Cutting 1,8-diphenyloctatetraene into fragments: lower bounds in the Hubbard model

The molecule is C₂₀H₁₈, with the SMILES C(C=CC=Cc1ccccc1)=CC=Cc1ccccc1. Its 20 carbons, numbered in that order, have one π orbital each, and the 21 bonds are 1–2–…–11, 12–13–…–20, 1–12, 6–11 and 15–20. The Hamiltonian is H = −t Σ hᵢⱼ + U Σ nᵢ↑nᵢ↓, where hᵢⱼ = Σσ (c†ᵢσ cⱼσ + h.c.) hops along a bond. Here t = 1 and U = 8, so energies are in units of t.

We bound E₀, the lowest energy of this finite lattice model with 20 π electrons, using interacting pieces of at most six atoms.

Bounds are rounded outwards (lower ones down, upper ones up). Gaps and percentages come from the printed numbers.

From above, the best determinant found, which breaks spin symmetry with |n↑ − n↓| up to 0.94, gives −5.158 and a matrix-product state of bond dimension 300 gives E₀ ≤ −6.871, with a hopping energy of −13.1. For a lower bound, put xᵢ = nᵢ − 1 and qᵢ = xᵢ²/2. Since Σxᵢ = 0, the on-site terms equal 8Σqᵢ. If H is cut into pieces, E₀ is at least the sum of their lowest eigenvalues, each taken over all electron numbers N and spins S (Anderson's bound).

Start with the stars (an atom and its neighbours). Each term is shared equally among those of the 20 pieces that contain it. Like pieces share a row.

piece | how many | N, S | energy ≥
−(1/2)(h₁₂ + h₂₃) + (8/3)(q₁ + q₂ + q₃) | 12 | 3, 1/2 | −0.4988
−(1/2)(h₄₅ + h₅₆) + (8/3)(q₄ + q₅) + 2q₆ | 6 | 3, 1/2 | −0.5282
−(1/2)(h₅₆ + h₆₇ + h₆,₁₁) + (8/3)(q₅ + q₇ + q₁₁) + 2q₆ | 2 | 4, 1 | −0.7241

So E₀ ≥ −12×0.4988 − 6×0.5282 − 2×0.7241 = −10.6030. The pieces' ground states disagree: ⟨h₅₆⟩ is 0.83 in {5, 6, 7, 11} but 1.03 in {4, 5, 6} (the symmetry-averaged trial state has 0.46), and ⟨q₆⟩ is 0.050 in {4, 5, 6} but 0.102 in {5, 6, 7, 11} (the trial state has 0.049). Moving a little of a term to the piece where it contributes the higher energy raises the sum.

The next table tunes the shares, then adds a free-electron piece that spans the whole graph (its minimum is −Σ|one-electron levels|), and then lets overlapping pieces trade terms Sᵢ·Sⱼ, xᵢxⱼ and longer hops that cancel in the sum. A linking piece is a bond that those rings miss, with its neighbours if that makes at most six.

pieces | how many | atoms in each | equal | tuned | free piece | trades | gap/hopping energy | seconds
bonds | 21 | 2 | −18.05 | −18.01 | −17.04 | −17.04 | 78% | 1.4
stars | 20 | 3–4 | −10.61 | −8.61 | −8.61 | −8.46 | 12% | 4.1
connected triples | 24 | 3 | −11.02 | −9.13 | −9.13 | −9.12 | 17% | 3.0
hexagons with linking pieces | 11 | 4–6 | −8.94 | −7.50 | −7.50 | −7.39 | 4.0% | 15
connected sets of four | 29 | 4 | −10.55 | −7.94 | −7.94 | −7.76 | 6.8% | 11
bonds with all their neighbours | 21 | 4–5 | −10.07 | −7.80 | −7.80 | −7.65 | 5.9% | 8.2

For the hexagons with linking pieces, the three steps remove 70%, 0% and 5% of the equal shares' gap.

Here is a whole certificate on the hexagons with linking pieces, with the shares from the column “tuned” rounded. Copies are images under the symmetries of H. A piece's slack is its mean in the symmetry-averaged trial state less its bound.

piece | copies | N, S | energy ≥ | slack
−0.2h₁₂ − 0.35h₂₃ − 0.15h₃₄ + 0.25q₁ + 2.8q₂ + 2.25q₃ − 0.05q₄ | 2 | 4, 0 | −0.281 | 0.039
−0.6h₁₂ − 0.3(h₁,₁₂ + h₂₃) + 5.1(q₁ + q₂) + 0.25(q₃ + q₁₂) | 1 | 4, 0 | −0.407 | 0.053
−0.35h₁,₁₂ − 0.8h₁₂,₁₃ − 0.5h₁₃,₁₄ − 0.15q₁ + 5.45q₁₂ + 7.3q₁₃ + 0.8q₁₄ | 2 | 4, 0 | −0.614 | 0.071
−0.05(h₃₄ + h₅₆) − 0.1h₄₅ + 0.05q₃ + 0.75q₄ + 0.5q₅ | 2 | 4, 0 | −0.094 | 0.018
−0.4h₄₅ − 0.95h₅₆ − 0.55(h₆₇ + h₆,₁₁) + 6.7q₅ + 8.4q₆ + 0.8(q₇ + q₁₁) | 2 | 5, 1/2 | −0.827 | 0.130
−0.45(h₆₇ + h₆,₁₁) − (h₇₈ + h₈₉ + h₉,₁₀ + h₁₀,₁₁) − 0.4q₆ + 7.2(q₇ + q₁₁) + 8(q₈ + q₉ + q₁₀) | 2 | 6, 0 | −1.741 | 0.040

So E₀ ≥ −2×0.281 − 0.407 − 2×0.614 − 2×0.094 − 2×0.827 − 2×1.741 = −7.521. The slacks of all copies add up to 0.649, which is this certificate's gap up to rounding, and 40% of that lies in the piece on {4, 5, 6, 7, 11} and its image. The best entry in the table of all the cuts gives −7.39 ≤ E₀ ≤ −6.871.